Order of two Bloch levels at M in a tetragonal lattice with space group P4̄c2

A particle in the infinite continuum has H = −∇² + V, with

V = 0.3 C₁ − 0.4 C₂ + 0.6 C₃
C₁ = cos x + cos y
C₂ = cos x sin 2z − cos y sin 2z
C₃ = sin x sin y sin 3z

The coordinates are the phases bᵢ·r of the cell's reciprocal basis, so ∇² = ∂x² + ∂y² + 0.25∂z², with energies in units of ħ²b₁²/2m. Reciprocal vectors G = (h, j, l) have integer entries, and |G|² = h² + j² + 0.25l².

At Bloch vector k = (1/2, 1/2, 0), sector A is even under (x, y, z) → (x, −y, z + π), and odd under (−x, y, z + π). Sector B is even under (y, x, −z + π), and odd under (y, −x, −z). Bound their lowest levels, E_A and E_B, and Δ = E_B − E_A.

Bounds are rounded outwards (lower ones down, upper ones up). Percentages, and bounds on Δ for this V, come from the printed numbers.

Term by term V ≥ −(0.3×2 + 0.4×2 + 0.6×1) = −2, and subdividing the cell proves V ≥ v = −0.899.

Sector A has symmetrized waves of kinetic energy 0.5, 0.75, 0.75, …, of which 21 are needed.

function | kinetic energy t | mean square
f₁ = sin(x/2) cos(y/2) | 0.5 | 1/4
f₂ = cos(x/2) sin(y/2) cos z | 0.75 | 1/8
f₃ = sin(x/2) cos(y/2) sin 2z | 1.5 | 1/8
f₄ = sin(3x/2) cos(y/2) | 2.5 | 1/4
f₅ = sin(x/2) cos(3y/2) | 2.5 | 1/4
f₆ = cos(3x/2) sin(y/2) cos z | 2.75 | 1/8
f₇ = cos(x/2) sin(3y/2) cos z | 2.75 | 1/8
f₈ = cos(x/2) sin(y/2) sin 3z | 2.75 | 1/8
f₉ = sin(3x/2) cos(y/2) sin 2z | 3.5 | 1/8
f₁₀ = sin(x/2) cos(3y/2) sin 2z | 3.5 | 1/8
f₁₁ = sin(x/2) cos(y/2) cos 4z | 4.5 | 1/8
f₁₂ = cos(3x/2) sin(3y/2) cos z | 4.75 | 1/8
f₁₃ = cos(3x/2) sin(y/2) sin 3z | 4.75 | 1/8
f₁₄ = cos(x/2) sin(3y/2) sin 3z | 4.75 | 1/8
f₁₅ = sin(3x/2) cos(y/2) cos 4z | 6.5 | 1/8
f₁₆ = sin(x/2) cos(3y/2) cos 4z | 6.5 | 1/8
f₁₇ = cos(3x/2) sin(3y/2) sin 3z | 6.75 | 1/8
f₁₈ = cos(x/2) sin(y/2) cos 5z | 6.75 | 1/8
f₁₉ = cos(3x/2) sin(y/2) cos 5z | 8.75 | 1/8
f₂₀ = cos(x/2) sin(3y/2) cos 5z | 8.75 | 1/8
f₂₁ = cos(3x/2) sin(3y/2) cos 5z | 10.75 | 1/8

C₁f₁ = (1/2) f₄ + (1/2) f₅
C₂f₁ = −f₃ + (1/2) f₉ − (1/2) f₁₀
C₃f₁ = (1/4) f₈ − (1/4) f₁₃ + (1/4) f₁₄ − (1/4) f₁₇
Vf₁ = 0.4 f₃ + 0.15 f₄ + 0.15 f₅ + 0.15 f₈ − 0.2 f₉ + 0.2 f₁₀ − 0.15 f₁₃ + 0.15 f₁₄ − 0.15 f₁₇
C₁f₃ = (1/2) f₉ + (1/2) f₁₀
C₂f₃ = −(1/2) f₁ + (1/4) f₄ − (1/4) f₅ + (1/2) f₁₁ − (1/4) f₁₅ + (1/4) f₁₆
C₃f₃ = (1/8) f₂ − (1/8) f₆ + (1/8) f₇ − (1/8) f₁₂ − (1/8) f₁₈ + (1/8) f₁₉ − (1/8) f₂₀ + (1/8) f₂₁
Vf₃ = 0.2 f₁ + 0.075 f₂ − 0.1 f₄ + 0.1 f₅ − 0.075 f₆ + 0.075 f₇ + 0.15 f₉ + 0.15 f₁₀ − 0.2 f₁₁ − 0.075 f₁₂ + 0.1 f₁₅ − 0.1 f₁₆ − 0.075 f₁₈ + 0.075 f₁₉ − 0.075 f₂₀ + 0.075 f₂₁

So f₁ has energy θ = 0.5, and squared couplings (after normalization) w₃ = 0.4²/2 = 0.08, w₄ = 0.15² = 0.0225, w₅ = 0.15² = 0.0225, w₈ = 0.15²/2 = 0.01125, w₉ = 0.2²/2 = 0.02, w₁₀ = 0.2²/2 = 0.02, w₁₃ = 0.15²/2 = 0.01125, w₁₄ = 0.15²/2 = 0.01125 and w₁₇ = 0.15²/2 = 0.01125. Orthogonal to f₁ and f₃, H ≥ t + v ≥ 0.75 − 0.899 = −0.149. So E = −0.153 is a lower bound if the Schur complement of H − E on f₁ and f₃ is nonnegative. Each other function lowers that by at most the product of its couplings over t + v − E, which leaves 1/4 × [[a, b], [b, c]], with
a = 0.653 − 0.045/1.754 − 0.01125/2.004 − 0.04/2.754 − 0.0225/4.004 − 0.01125/6.004 ≥ 0.5997
c = 0.8265 − 0.0028125/0.004 − 0.02/1.754 − 0.005625/2.004 − 0.0225/2.754 − 0.02/3.754 − 0.0028125/4.004 − 0.01/5.754 − 0.0028125/6.004 − 0.005625/8.004 − 0.0028125/10.004 ≥ 0.0917
b = 0.2
As a > 0 and ac ≥ b², E_A ≥ −0.153. From above, f₁ + u f₃ has energy (0.5 + 0.4 u + 0.75 u²)/(1 + 0.5 u²), and u = −0.37 gives E_A ≤ 0.426.

Sector B starts at t = 0.5, 0.75, 1.5, …, of which eleven are needed.

function | t | mean square
g₁ = sin(x/2) sin(y/2) | 0.5 | 1/4
g₂ = sin(3x/2) sin(y/2) + sin(x/2) sin(3y/2) | 2.5 | 1/2
g₃ = cos(x/2) cos(y/2) sin 3z | 2.75 | 1/8
g₄ = sin(3x/2) sin(y/2) sin 2z − sin(x/2) sin(3y/2) sin 2z | 3.5 | 1/4
g₅ = sin(3x/2) sin(3y/2) | 4.5 | 1/4
g₆ = cos(3x/2) cos(y/2) sin 3z + cos(x/2) cos(3y/2) sin 3z | 4.75 | 1/4
g₇ = sin(5x/2) sin(y/2) + sin(x/2) sin(5y/2) | 6.5 | 1/2
g₈ = cos(3x/2) cos(3y/2) sin 3z | 6.75 | 1/8
g₉ = sin(5x/2) sin(y/2) sin 2z − sin(x/2) sin(5y/2) sin 2z | 7.5 | 1/4
g₁₀ = cos(5x/2) cos(y/2) sin 3z + cos(x/2) cos(5y/2) sin 3z | 8.75 | 1/4
g₁₁ = cos(5x/2) cos(3y/2) sin 3z + cos(3x/2) cos(5y/2) sin 3z | 10.75 | 1/4

C₁g₁ = −g₁ + (1/2) g₂
C₂g₁ = (1/2) g₄
C₃g₁ = (1/4) g₃ − (1/4) g₆ + (1/4) g₈
Vg₁ = −0.3 g₁ + 0.15 g₂ + 0.15 g₃ − 0.2 g₄ − 0.15 g₆ + 0.15 g₈
C₁g₂ = g₁ − (1/2) g₂ + g₅ + (1/2) g₇
C₂g₂ = (1/2) g₄ + (1/2) g₉
C₃g₂ = (1/2) g₃ − (1/4) g₆ − (1/4) g₁₀ + (1/4) g₁₁
Vg₂ = 0.3 g₁ − 0.15 g₂ + 0.3 g₃ − 0.2 g₄ + 0.3 g₅ − 0.15 g₆ + 0.15 g₇ − 0.2 g₉ − 0.15 g₁₀ + 0.15 g₁₁

Here θ = 0.5 − 0.3 = 0.2, and w₂ = 0.15²×2 = 0.045, w₃ = 0.15²/2 = 0.01125, w₄ = 0.2² = 0.04, w₆ = 0.15² = 0.0225 and w₈ = 0.15²/2 = 0.01125. Keeping g₁ and g₂, with E = −0.15 below 0.75 − 0.899:
a = 0.35 − 0.01125/2.001 − 0.04/2.751 − 0.0225/4.001 − 0.01125/6.001 ≥ 0.3223
c = 5 − 0.045/2.001 − 0.04/2.751 − 0.09/3.751 − 0.0225/4.001 − 0.045/5.751 − 0.04/6.751 − 0.0225/8.001 − 0.0225/10.001 ≥ 4.9145
|b| = |0.3 − 0.0225/2.001 − 0.04/2.751 − 0.0225/4.001| ≤ 0.2686
As a > 0 and ac ≥ b², E_B ≥ −0.15. From above, g₁ + u g₂ has energy (0.2 + 0.6 u + 4.7 u²)/(1 + 2 u²), and u = −0.069 gives E_B ≤ 0.180.

So far −0.576 ≤ Δ ≤ 0.333, which leaves the order open. Now let P project on a sector's n functions of least kinetic energy, listed above or not. Ritz's upper bound ignores the rest. Schur's lower bound keeps the couplings to them, but lowers V to −0.899 among them. Aronszajn's lowers W = V + 0.899 ≥ 0 to WP(PWP)⁻¹PW, and also bounds the second level, which Temple's inequality needs.

sector | n | Ritz (upper) | Schur | Aronszajn | Temple | (upper − best lower)/splitting | time
A | 1 | 0.50 | −0.15 | −0.15 | no bound | 296% | 2 ms
A | 3 | 0.50 | 0.22 | 0.26 | no bound | 109% | 3 ms
A | 7 | 0.404 | 0.369 | 0.371 | −1.044 | 15% | 3 ms
A | 17 | 0.3870 | 0.3768 | 0.3772 | −0.0317 | 4.5% | 4 ms
A | 42 | 0.37902 | 0.37867 | 0.37867 | 0.35286 | 0.16% | 8 ms
A | 101 | 0.3787137 | 0.3787066 | 0.3787067 | 0.3777904 | 0.0032% | 24 ms
A | 225 | 0.37870710 | 0.37870708 | 0.37870708 | 0.37870472 | 9.1×10⁻⁶% | 0.1 s
B | 1 | 0.20 | −0.15 | −0.15 | no bound | 159% | 4 ms
B | 3 | 0.200 | 0.138 | 0.143 | 0.022 | 26% | 5 ms
B | 7 | 0.177 | 0.154 | 0.155 | 0.089 | 10% | 5 ms
B | 18 | 0.1609 | 0.1584 | 0.1585 | 0.1440 | 1.1% | 6 ms
B | 40 | 0.158819 | 0.158804 | 0.158804 | 0.158602 | 0.0068% | 10 ms
B | 91 | 0.15880522 | 0.15880510 | 0.15880510 | 0.15880258 | 5.5×10⁻⁵% | 23 ms

Hence −0.21990200 ≤ Δ ≤ −0.21990186, and B is lower. Among all the levels at this k (uncertified), E_A is shared by bands 2 and 3 and E_B is band 1.

First-order perturbation theory gives Δ = −0.3. Second order gives 0.5 − 0.08/1 − 0.045/2 − 0.01125/2.25 − 0.04/3 − 0.0225/4.25 − 0.01125/6.25 ≈ 0.37207 for A, which is provably too low, by about 3.0% of |Δ|. For B it gives 0.2 − 0.045/2 − 0.01125/2.25 − 0.04/3 − 0.0225/4.25 − 0.01125/6.25 ≈ 0.15207, which is provably too low, by about 3.1% of |Δ|.

With λV in place of V, the two unrounded second-order sums predict Δ ≈ −0.3 λ + 0.08 λ².

λ | predicted | certified Δ
−1 | 0.380 | [0.0268, 0.0269]
0.25 | −0.0700 | [−0.0700, −0.0699]
0.5 | −0.130 | [−0.130, −0.129]
1 | −0.220 | [−0.220, −0.219]
2 | −0.280 | [−0.313, −0.312]
4 | 0.0800 | [−0.327, −0.326]